H at 6 bohr from a dielectric, m = 1: a lower bound from the local energy, built term by term

An electron is kept in z > 0 by a hard wall, and is at distance b from a nucleus B of charge 1, fixed on the z axis at z = 6. Its distance from B's mirror image A is a. The medium behind the wall gives each charge an image of −0.2 times that charge. E is the lowest level with angular momentum 1 about the z axis. In atomic units, without the constant Coulomb energy between A and B,
  H = −∇²/2 + V, with V = 1/(5a) − 1/b − 1/(20z).
A large variational calculation gives E ≈ −0.115470 (computed), and the continuum for this symmetry starts at −0.00125. The task is to prove a lower bound without a basis set.

Use the prolate spheroidal coordinates λ = (a + b)/12 and μ = (a − b)/12, and let p = λ² − μ², so that λ ≥ 1, 0 ≤ μ ≤ 1 and V = −1/(120λμ) − 2λ/(15p) − μ/(5p). The lowest state is unique and has no nodes beyond those that its symmetry forces, so it is χ times a function of λ and μ, where χ = x + iy. As ∇²χ = 0, ∇²(χf) = χΔf, where Δf = ∇²f + 2∇χ·∇f/χ. Then
  |∇λ|² = (λ² − 1)/(36p), |∇μ|² = (1 − μ²)/(36p), ∇λ·∇μ = 0, Δλ = λ/(9p), Δμ = −μ/(9p).

The local energy of φ = χ exp(−S) is
  W = Hφ/φ = V + ΔS/2 − |∇S|²/2.
For any state ψ of this form, integration by parts gives ⟨ψ|H − W|ψ⟩ = ∫|∇ψ − ψ∇φ/φ|²/2 ≥ 0, so E ≥ inf W (Barta's inequality). Here S must be finite inside the region. It may have cusps, but no kink across a surface, which would add a delta function to W. W is concave in the coefficients of S, so optimizing them is a convex problem with one constraint for each configuration, and only a few constraints are active. Adding a multiple of f to S changes W at the rate Δf/2 − ∇S·∇f. It can raise the best bound by at most its coefficient times the sum of these rates, weighted by the active constraints' Lagrange multipliers. Limits are for ε → 0⁺. Where W diverges, the constraint is that its leading coefficient is not negative, and the rates are those of that coefficient. The rates use the printed coefficients. Multipliers and optimized values are only computed. The multipliers add up to 1, apart from those where W diverges, and negligible ones are left out. “Proved” means that W ≥ the bound, with its denominators cleared, was verified rigorously for all configurations by Bernstein subdivision. Proved bounds are rounded down, and the gaps and their percentages come from the bounds and E as printed.

Start with S = αλ + βμ + γ ln(λμ), for which
  W = −γ(λ² − 1)/(72λ²p) − γ(1 − μ²)/(72μ²p) − 1/(120λμ) + (5α − 12)λ/(90p) − (5β + 18)μ/(90p) − (γ/λ + α)²(λ² − 1)/(72p) − (1 − μ²)(γ/μ + β)²/(72p).
With γ = −0.13, β = −2.92 and α = 3.08, E ≥ −0.143 is proved, which leaves a gap of 0.028 to the computed E.
At the optimum, the active constraints are:
  (1) λ = 1/ε + 1, μ = 0.38ε (far away): W → −α²/72 − 625γ²/6498 − 625γ/6498 − 5/228, multiplier 0.63
  (2) λ = 1, μ = 0.17 (between A and B, 5.0 from B): multiplier 0.37
  (3) λ = 1 + ε, μ = 1 (at B): εW → α/36 − β/36 − 1/6, multiplier 1.2
Constraint (2) lies on λ = 1, where
  W = −γ/(72μ²) − 1/(120μ) + (5α − 12)/(90(1 − μ²)) − (5β + 18)μ/(90(1 − μ²)) − (γ/μ + β)²/72.

Each new term comes from a scan of simple ones, with constants sized from the variational wave function. Every candidate in turn is added, with all the coefficients roughly optimized, and one is picked by how much of the gap it closes, with a penalty for a long Δf. The other candidates shown are sampled afterwards, favouring those that gain, but leaving out any that beat it or nearly tie. Pairs of the candidates shown are tried too, though some may be skipped. A pair is kept only if it looks clearly better than those tried that include the term picked and have no tiny coefficient. The search also tries dropping a term that it added earlier, or changing any constant in it. These tries are reported only when they are adopted.

Round 1. About 50 candidates are tried for a term δf, including these:
  f = λμ², Δf = (λ − 3λμ²)/(18p).
  f = 1/(2 + λ − μ), Δf = (2(λ² − μ²)/(2 + λ − μ)³ − 4(λ + μ)/(2 + λ − μ)²)/(36p).
  f = μ²/λ², Δf = (1/λ² − 3μ²/λ⁴ − 6μ²/λ²)/(18p).
  f = ln(0.3 + λμ), Δf = (μ² − λ²)/(36p(0.3 + λμ)²).
With all the coefficients optimized again:
  f | rates at (1), (2), (3) | weighted sum | best δ | bound
  λμ² | 0, 0.061, −0.028 | −0.011 | −0.17 | −0.1412
  1/(2 + λ − μ) | 0, 0.0056, −0.014 | −0.015 | −1.7 | −0.1253
  μ²/λ² | 0, 0.056, −0.11 | −0.11 | −0.27 | −0.1295
  ln(0.3 + λμ) | −0.016, 0.15, 0 | 0.045 | 1.1 | −0.1210
Keep ln(0.3 + λμ), so that S = αλ + βμ + γ ln(λμ) + δ ln(0.3 + λμ).
With δ = 1.1, γ = −0.5, β = −3.38 and α = 2.75, E ≥ −0.1213 is proved, which leaves a gap of 0.0058.
At the optimum, the active constraints are:
  (1) λ = 1.53, μ = 0.94 (3.5 from B): multiplier 0.58
  (2) λ = 1, μ = 0.4 (between A and B, 3.6 from B): multiplier 0.3
  (3) λ = 1/ε + 1, μ = 0.56ε (far away): W → −α²/72 − 625γ²/14112 − 625γδ/10836 − 625δ²/33282 − 625γ/14112 − 625δ/33282 − 5/336, multiplier 0.12

Round 2. About 45 candidates are tried for a term ηf, including these:
  f = μ⁴, Δf = (3μ² − 7μ⁴)/(9p).
  f = 1/(5 + λ + μ), Δf = (4(μ − λ)/(5 + λ + μ)² + 2(λ² − μ²)/(5 + λ + μ)³)/(36p).
  f = ln(1 + λ + μ), Δf = (4(λ − μ)/(1 + λ + μ) + (μ² − λ²)/(1 + λ + μ)²)/(36p).
  f = λ², Δf = (5λ² − 1)/(18p). It makes ε²W → −η²/18 at λ = 1/ε + 1, μ = 1, so η = 0.
  f = μ⁵, Δf = 5(μ³ − 2μ⁵)/(9p).
  f = 1/(1 + λ + μ), Δf = (4(μ − λ)/(1 + λ + μ)² + 2(λ² − μ²)/(1 + λ + μ)³)/(36p).
With all the coefficients optimized again:
  f | rates at (1), (2), (3) | weighted sum | best η | bound
  μ⁴ | −0.086, 0.042, 0 | −0.037 | −0.028 | −0.1204
  1/(5 + λ + μ) | 0.00093, −0.0029, 0 | −0.00033 | −40 | −0.1175
  ln(1 + λ + μ) | −0.015, 0.050, 0 | 0.0063 | 2.1 | −0.1172
  μ⁵ | −0.096, 0.025, 0 | −0.048 | −0.025 | −0.1204
  1/(1 + λ + μ) | 0.0047, −0.020, 0 | −0.0033 | −2.9 | −0.1168
Keep 1/(1 + λ + μ), so that S = αλ + βμ + γ ln(λμ) + δ ln(0.3 + λμ) + η/(1 + λ + μ).
With η = −2.86, δ = 1.25, γ = −1, β = −3.307 and α = 2.695, E ≥ −0.11685 is proved, which leaves a gap of 0.0014.
At the optimum, the active constraints are:
  (1) λ = 1.58, μ = 0.7 (5.3 from B): multiplier 0.71
  (2) λ = 1.65, μ = 0.57 (6.5 from B): multiplier 0.2
  (3) λ = 1, μ = 0.33 (between A and B, 4.0 from B): multiplier 0.06
  (4) λ = 1, μ = 0.94 (between A and B, 0.36 from B): multiplier 0.03
  (5) λ = 1, μ = ε (at the wall, between A and B, 6.0 from B): ε²W → −γ²/72 − γ/72, multiplier 0.078

Round 3. About 40 candidates are tried for a term ζf, including these:
  f = μ/λ, Δf = −(μ/λ³ + 3μ/λ)/(18p).
  f = ln(3 + λμ), Δf = (μ² − λ²)/(36p(3 + λμ)²).
  f = ln(0.5 + λ² − μ²), Δf = (4(λ² − μ² − λ⁴ + μ⁴)/(0.5 + λ² − μ²)² − 2(2 − 5λ² − 5μ²)/(0.5 + λ² − μ²))/(36p).
  f = μ²/λ, Δf = (1/λ − μ²/λ³ − 6μ²/λ)/(18p).
  f = μ⁴.
One more from the sample is left out, because its weighted sum of rates is unreliable.
With all the coefficients optimized again:
  f | rates at (1), (2), (3), (4), (5) | weighted sum | best ζ | bound
  μ/λ | 0.010, 0.014, 0.065, −0.81, 0 | −0.011 | −0.018 | −0.11676
  ln(3 + λμ) | −0.0029, 0.00085, 0.031, 0.020, 0 | 0.00057 | 0.43 | −0.11667
  ln(0.5 + λ² − μ²) | −0.035, −0.037, 0.026, 2.5, 0 | 0.044 | 0.0096 | −0.11672
  μ²/λ | 0.012, 0.016, 0.078, −1.1, 0 | −0.017 | −0.076 | −0.11661
  μ⁴ | 0.0239, 0.0236, 0.0305, −1.06, 0 | −0.0083 | no gain (meaning under about 1% of what is left to gain)
Keep μ²/λ, so that S = αλ + βμ + γ ln(λμ) + δ ln(0.3 + λμ) + η/(1 + λ + μ) + ζμ²/λ.
With ζ = −0.08, η = −3.2, δ = 1.07, γ = −1, β = −3.076 and α = 2.73, E ≥ −0.11665 is proved, which leaves a gap of 0.0012.
At the optimum, the active constraints are:
  (1) λ = 1.38, μ = 0.85 (3.2 from B): multiplier 0.61
  (2) λ = 1.72, μ = 0.37 (8.1 from B): multiplier 0.31
  (3) λ = 1, μ = 0.33 (between A and B, 4.0 from B): multiplier 0.07
  (4) λ = 1, μ = 0.74 (between A and B, 1.6 from B): multiplier 0.01
  (5) λ = 1, μ = ε (at the wall, between A and B, 6.0 from B): ε²W → −γ²/72 − γ/72, multiplier 0.11

Round 4. Try other constants in the term 1/(1 + λ + μ), written as 1/(k + λ + μ):
  k = 0.2: −0.11640
  k = 0.5: −0.11645
  k = 3: −0.11710
  k = 5: −0.11733
Keep k = 0.2, so that S = αλ + βμ + γ ln(λμ) + δ ln(0.3 + λμ) + η/(0.2 + λ + μ) + ζμ²/λ.
With ζ = −0.04, η = −1.1, δ = 1.16, γ = −1, β = −3.089 and α = 2.82, E ≥ −0.11642 is proved, which leaves a gap of 0.00095.

So far, S = 2.82λ − 3.089μ − ln(λμ) + 1.16 ln(0.3 + λμ) − 1.1/(0.2 + λ + μ) − 0.04μ²/λ
gives E ≥ −0.11642. The gap is 3.5% of the first one, and 0.83% of the binding energy. Optimized, all the terms give −0.11640, and leaving out one that was added earlier would give:
  without ln(0.3 + λμ): −0.1206
  without 1/(0.2 + λ + μ): −0.1202

The search went further. Those steps are left out, as each gained little or was not proved, but they did lead to a better bound. The best one proved is E ≥ −0.11629, which leaves a gap of 0.00082, and comes from
  S = 2.77λ − 3.163μ − ln(λμ) + 1.24 ln(0.3 + λμ) − 1.32/(0.2 + λ + μ) − 0.03μ²/λ − 0.3λμ/(0.3 + λμ).